Order of two Bloch levels at Γ in a face-centred cubic lattice with space group F4̄3m

A particle in the infinite continuum has H = −∇² + V, with

V = −3 C₁ + 0.8 C₂ + C₃
C₁ = cos x cos y cos z
C₂ = cos 2x + cos 2y + cos 2z
C₃ = sin 3x sin y sin z + cyclic

Lengths are in units of a/2π and energies of (2πħ/a)²/2m, for a cube of side a. Reciprocal vectors G = (h, j, l) have integer entries that are all even or all odd, and |G|² = h² + j² + l².

At Bloch vector k = (0, 0, 0), sector A is even under (x, y, z) → (−z, y, −x) and (y, z, x). Sector B is even under (x, −y, −z), and odd under (−z, y, −x). Bound their lowest levels, E_A and E_B, and Δ = E_B − E_A. “+ cyclic” adds the two images, under x → y → z → x, of all the terms before it in its sum.

Bounds are rounded outwards (lower ones down, upper ones up). Percentages, and bounds on Δ for this V, come from the printed numbers.

Term by term V ≥ −(3×1 + 0.8×3 + 1×3) = −8.4, and subdividing the cell proves V ≥ v = −5.41.

Sector A has symmetrized waves of kinetic energy 0, 3, 3, …, of which nine are needed.

function | kinetic energy t | mean square
f₁ = 1 | 0 | 1
f₂ = cos x cos y cos z | 3 | 1/8
f₃ = cos 2x + cos 2y + cos 2z | 4 | 3/2
f₄ = cos(2x + 2y) + cos(2x − 2y) + cyclic | 8 | 3
f₅ = cos 3x cos y cos z + cyclic | 11 | 3/8
f₆ = sin 3x sin y sin z + cyclic | 11 | 3/8
f₇ = cos 2x cos 2y cos 2z | 12 | 1/8
f₈ = sin 2x sin 2y sin 2z | 12 | 1/8
f₉ = sin 4x sin 2y sin 2z + cyclic | 24 | 3/8

C₁f₁ = f₂
C₂f₁ = f₃
C₃f₁ = f₆
Vf₁ = −3 f₂ + 0.8 f₃ + f₆
C₁f₂ = (1/8) f₁ + (1/8) f₃ + (1/16) f₄ + (1/8) f₇
C₂f₂ = (3/2) f₂ + (1/2) f₅
C₃f₂ = (3/8) f₈ + (1/8) f₉
Vf₂ = −0.375 f₁ + 1.2 f₂ − 0.375 f₃ − 0.1875 f₄ + 0.4 f₅ − 0.375 f₇ + 0.375 f₈ + 0.125 f₉

So f₁ has energy θ = 0, and squared couplings (after normalization) w₂ = 3²/8 = 1.125, w₃ = 0.8²×(3/2) = 0.96 and w₆ = 1²×(3/8) = 0.375. Orthogonal to f₁ and f₂, H ≥ t + v ≥ 3 − 5.41 = −2.41. So E = −2.42 is a lower bound if the Schur complement of H − E on f₁ and f₂ is nonnegative. Each other function lowers that by at most the product of its couplings over t + v − E, which leaves [[a, b], [b, c]], with
a = 2.42 − 0.96/1.01 − 0.375/8.01 ≥ 1.422
c = 0.8275 − 0.2109375/1.01 − (27/256)/5.01 − 0.06/8.01 − (9/256)/9.01 − (3/512)/21.01 ≥ 0.585
|b| = |−0.375 + 0.45/1.01| ≤ 0.071
As a > 0 and ac ≥ b², E_A ≥ −2.42. From above, f₁ + u f₂ has energy (−0.75 u + 0.525 u²)/(1 + 0.125 u²), and u = 0.67 gives E_A ≤ −0.25.

Sector B starts at t = 4, 8, 11, …, of which 15 are needed.

function | t | mean square
g₁ = cos 2x − cos 2z | 4 | 1
g₂ = cos 2x cos 2y − cos 2y cos 2z | 8 | 1/2
g₃ = cos 3x cos y cos z − cos x cos y cos 3z | 11 | 1/4
g₄ = sin 3x sin y sin z − sin x sin y sin 3z | 11 | 1/4
g₅ = cos 4x − cos 4z | 16 | 1
g₆ = cos 3x cos 3y cos z − cos x cos 3y cos 3z | 19 | 1/4
g₇ = sin 3x sin 3y sin z − sin x sin 3y sin 3z | 19 | 1/4
g₈ = cos 4x cos 2y − cos 2y cos 4z | 20 | 1/2
g₉ = cos 4x cos 2z − cos 2x cos 4z | 20 | 1/2
g₁₀ = cos 4x cos 2y cos 2z − cos 2x cos 2y cos 4z | 24 | 1/4
g₁₁ = sin 4x sin 2y sin 2z − sin 2x sin 2y sin 4z | 24 | 1/4
g₁₂ = cos 5x cos y cos z − cos x cos y cos 5z | 27 | 1/4
g₁₃ = sin 5x sin y sin z − sin x sin y sin 5z | 27 | 1/4
g₁₄ = sin 4x sin 4y sin 2z − sin 2x sin 4y sin 4z | 36 | 1/4
g₁₅ = sin 6x sin 2y sin 2z − sin 2x sin 2y sin 6z | 44 | 1/4

C₁g₁ = (1/2) g₃
C₂g₁ = g₂ + (1/2) g₅
C₃g₁ = (1/2) g₄ + (1/2) g₇ + (1/2) g₁₃
Vg₁ = 0.8 g₂ − 1.5 g₃ + 0.5 g₄ + 0.4 g₅ + 0.5 g₇ + 0.5 g₁₃
C₁g₃ = (1/8) g₁ + (1/8) g₂ + (1/8) g₅ + (1/8) g₈ + (1/8) g₉ + (1/8) g₁₀
C₂g₃ = g₃ + (1/2) g₆ + (1/2) g₁₂
C₃g₃ = (3/8) g₁₁ + (1/8) g₁₄ + (1/8) g₁₅
Vg₃ = −0.375 g₁ − 0.375 g₂ + 0.8 g₃ − 0.375 g₅ + 0.4 g₆ − 0.375 g₈ − 0.375 g₉ − 0.375 g₁₀ + 0.375 g₁₁ + 0.4 g₁₂ + 0.125 g₁₄ + 0.125 g₁₅

Here θ = 4, and w₂ = 0.8²/2 = 0.32, w₃ = 1.5²/4 = 0.5625, w₄ = 0.5²/4 = 0.0625, w₅ = 0.4² = 0.16, w₇ = 0.5²/4 = 0.0625 and w₁₃ = 0.5²/4 = 0.0625. Keeping g₁ and g₃, with E = 2.37 below 8 − 5.41:
a = 1.63 − 0.32/0.22 − 0.0625/3.22 − 0.16/8.22 − 0.0625/11.22 − 0.0625/19.22 ≥ 0.127
c = 2.3575 − 0.0703125/0.22 − 0.140625/8.22 − 0.04/11.22 − 0.140625/12.22 − 0.0703125/16.22 − 0.04/19.22 − (1/256)/28.22 − (1/256)/36.22 ≥ 1.999
|b| = |−0.375 + 0.15/0.22 + 0.15/8.22| ≤ 0.326
As a > 0 and ac ≥ b², E_B ≥ 2.37. From above, g₁ + u g₃ has energy (4 − 0.75 u + 2.95 u²)/(1 + 0.25 u²), and u = 0.19 gives E_B ≤ 3.93.

So far 2.62 ≤ Δ ≤ 6.35, which already puts A lower. Now let P project on a sector's n functions of least kinetic energy, listed above or not. Ritz's upper bound ignores the rest. Schur's lower bound keeps the couplings to them, but lowers V to −5.41 among them. Aronszajn's lowers W = V + 5.41 ≥ 0 to WP(PWP)⁻¹PW, and also bounds the second level, which Temple's inequality needs.

sector | n | Ritz (upper) | Schur | Aronszajn | Temple | (upper − best lower)/splitting | time
A | 1 | 0.00 | −2.92 | −2.67 | no bound | 62% | 5 ms
A | 3 | −0.25 | −2.06 | −1.72 | −4.97 | 34% | 5 ms
A | 7 | −0.4385 | −0.4452 | −0.4447 | −0.4830 | 0.14% | 6 ms
A | 19 | −0.44311 | −0.44325 | −0.44324 | −0.44517 | 0.0030% | 6 ms
A | 43 | −0.44322638 | −0.44322648 | −0.44322648 | −0.44322955 | 2.3×10⁻⁶% | 9 ms
B | 1 | 4.00 | 2.36 | 2.42 | no bound | 37% | 4 ms
B | 4 | 3.855 | 3.827 | 3.828 | 3.793 | 0.63% | 4 ms
B | 10 | 3.8409 | 3.8366 | 3.8366 | 3.8227 | 0.10% | 5 ms
B | 24 | 3.837523 | 3.837510 | 3.837510 | 3.837406 | 0.00030% | 6 ms

Hence 4.28073638 ≤ Δ ≤ 4.28074948, and A is lower. Among all the levels at this k (uncertified), E_A is band 1 and E_B is shared by bands 10 and 11.

First-order perturbation theory gives Δ = 4. Second order gives 0 − 1.125/3 − 0.96/4 − 0.375/11 ≈ −0.6491 for A, which is provably too low, by about 4.8% of |Δ|. For B it gives 4 − 0.32/4 − 0.625/7 − 0.16/12 − 0.0625/15 − 0.0625/23 ≈ 3.8105, which is provably too low, by about 0.63% of |Δ|.

By Hellmann–Feynman, ⟨C⟩ is a level's slope in that term's amplitude. Every term has mean 0 in f₁ and g₁. The means in the converged states are uncertified, and the last column is proved.

term | mean in state A | in state B | Δ without the term
C₁ | 0.10 | 0.04 | [4.20, 4.21]
C₂ | −0.47 | −0.20 | [4.32, 4.33]
C₃ | −0.13 | −0.03 | [4.23, 4.24]